The number of promoted electrons in PF₃ from density matrices under an energy cap

PF₃ has three equal bonds from P, spaced evenly about the z axis at the polar angle ∠FPz, one of them in the yz plane. It has P–F = 1.60 Å and ∠FPz = 60°. Ĥ is the Coulomb Hamiltonian of 8 electrons (34 more are frozen) in 7 orbitals: 6e⁴ 1a₂² 8a₁² of Hartree–Fock (RHF) in cc-pVDZ, and the 3 virtual combinations closest to the STO-3G space. Its rounded integrals define a finite-basis problem, not the continuum one. Energies are in mEh, with totals counted from E(RHF) = −639.140 Eh. The Fock levels are 6e −666 (100% on F), 1a₂ −657 (100% on F), 8a₁ −474 (69% on P), 7e 290 (77% on P) and 9a₁ 401 (65% on P). Percentages are uncertified weights of orbitals on sets of like atoms and, below, of vectors in excitations i → a of the RHF determinant (only the largest are listed).

ψ is the lowest of 254 ¹A′ states (in Cs), and A is the number of promoted electrons, the total occupation of the orbitals that RHF leaves empty. Operators are projected on these states. Enclose ⟨A⟩ in ψ by semidefinite programs over the 353 elements of the one- and two-electron density matrices, given the electron number N, the spin S and an upper bound U on the energy. Bounds are rounded outwards. Widths are taken from the printed bounds; other table entries, intermediate steps and diagnostics use unrounded values.

The one-electron matrix of A has the rounded eigenvalues 0 (×4), 1 (×3). Filling the unrounded ones from either end with 4 pairs gives A₋ = 0 ≤ A ≤ A₊ = 6. Every state has ⟨O†O⟩ ≥ 0 for O ~ aa (D), a†a† (Q) and a†a (G), and ⟨O†O + OO†⟩ ≥ 0 for aaa (T1) and a†aa (T2). For O ~ a†a that keep its spin and spatial symmetry, the eigenstate ψ also obeys 9 Brillouin equations ⟨[Ĥ, O]⟩ = 0 (B) and, being the lowest, stability, ⟨[O†, [Ĥ, O]]⟩ ≥ 0 (St). So ⟨A⟩ lies between the extremes of A over all density matrices that pass these tests and have ⟨Ĥ⟩ ≤ U; no gap is needed. With U = −16.97, from full CI, verified dual solutions give these intervals, whose widths are in units of 0.0284, the distance from RHF's 0 to the uncertified true 0.0284:
conditions | largest block | seconds | energy ≥ | ⟨A⟩ | width
D and occupations ≤ 2 | 16 | 0.17 | −1953 | [A₋, 4.38] | 150
DQ | 16 | 0.26 | −62 | [0.00, 0.46] | 16
DQG | 25 | 0.68 | −18.6 | [0.015, 0.053] | 1.3
DQG + B | 25 | 0.68 | −18.6 | [0.015, 0.053] | 1.3
DQG + T1 + T2 | 172 | 19 | −16.997 | [0.0262, 0.0309] | 0.17
DQG + T1 + T2 + B | 172 | 19 | −16.997 | [0.0262, 0.0308] | 0.16

B removes under 3% of the DQG width. It cannot raise the energy bound, since the relaxed set is closed under orbital rotations. T1 and T2 take the distance from that bound to U from 1.63 to 0.027, for which a square-root law predicts a width of 0.038×√(0.027/1.63) ≈ 0.0049; it is 0.0047. Keeping occupations between 0 and 2, DQG + B gives [0.013, 0.062] without D, [0.011, 0.071] without Q and [0.00, 0.45] without G.

On states of this N and S, with the squares O†O sorted by O's spin, the DQG certificates read, with rounded multipliers, A − 0.015 ⪰ 0.00405(U − Ĥ) + squares, whose mean in ψ includes 38% from singlet G, 27% from singlet Q and 22% from triplet G; and 0.053 − A ⪰ 0.00766(U − Ĥ) + squares, whose mean in ψ includes 49% from singlet G, 20% from singlet Q and 16% from singlet D. DQG's extreme one-electron density matrices (uncertified) differ most in:
element | of A | at the minimum | in ψ | at the maximum
8a₁–9a₁ | 0 | 0.013 | 0.026 | 0.044
8a₁ | 0 | 1.992 | 1.981 | 1.968
6e–7e | 0 | 0.008 | 0.015 | 0.026
7e (one orbital) | 1 | 0.006 | 0.011 | 0.021
The minimum has |⟨[Ĥ, O]⟩| = 6.6 for the rotation of 8a₁ into 9a₁, and a violated doublet T2 condition, led by a†(8a₁) a(7e) a(8a₁). The maximum has |⟨[Ĥ, O]⟩| = 11 for the rotation of 8a₁ into 9a₁, and a violated doublet T2 condition, led by a†(8a₁) a(7e) a(8a₁).

Looser caps give these intervals, beside the extremes over genuine states under the same cap:
cap U | all ¹A′ states (uncertified) | DQG | DQG + B | DQG + B + St
none | – | [A₋, A₊] | [A₋, A₊] | [A₋, 4.15]
0 (RHF) | [0.00, 0.12] | [A₋, 0.13] | [A₋, 0.13] | [A₋, 0.13]
−16.8 (CISD) | [0.023, 0.035] | [0.014, 0.055] | [0.014, 0.054] | [0.014, 0.054]
−16.97 (full CI) | [0.0272, 0.0295] | [0.015, 0.053] | [0.015, 0.053] | [0.015, 0.053]

With no cap, B and St leave 69% of DQG's interval, and B alone 100%. Every other configuration has A ≥ 1, so the RHF determinant has a weight of at least 0.9692 in ψ.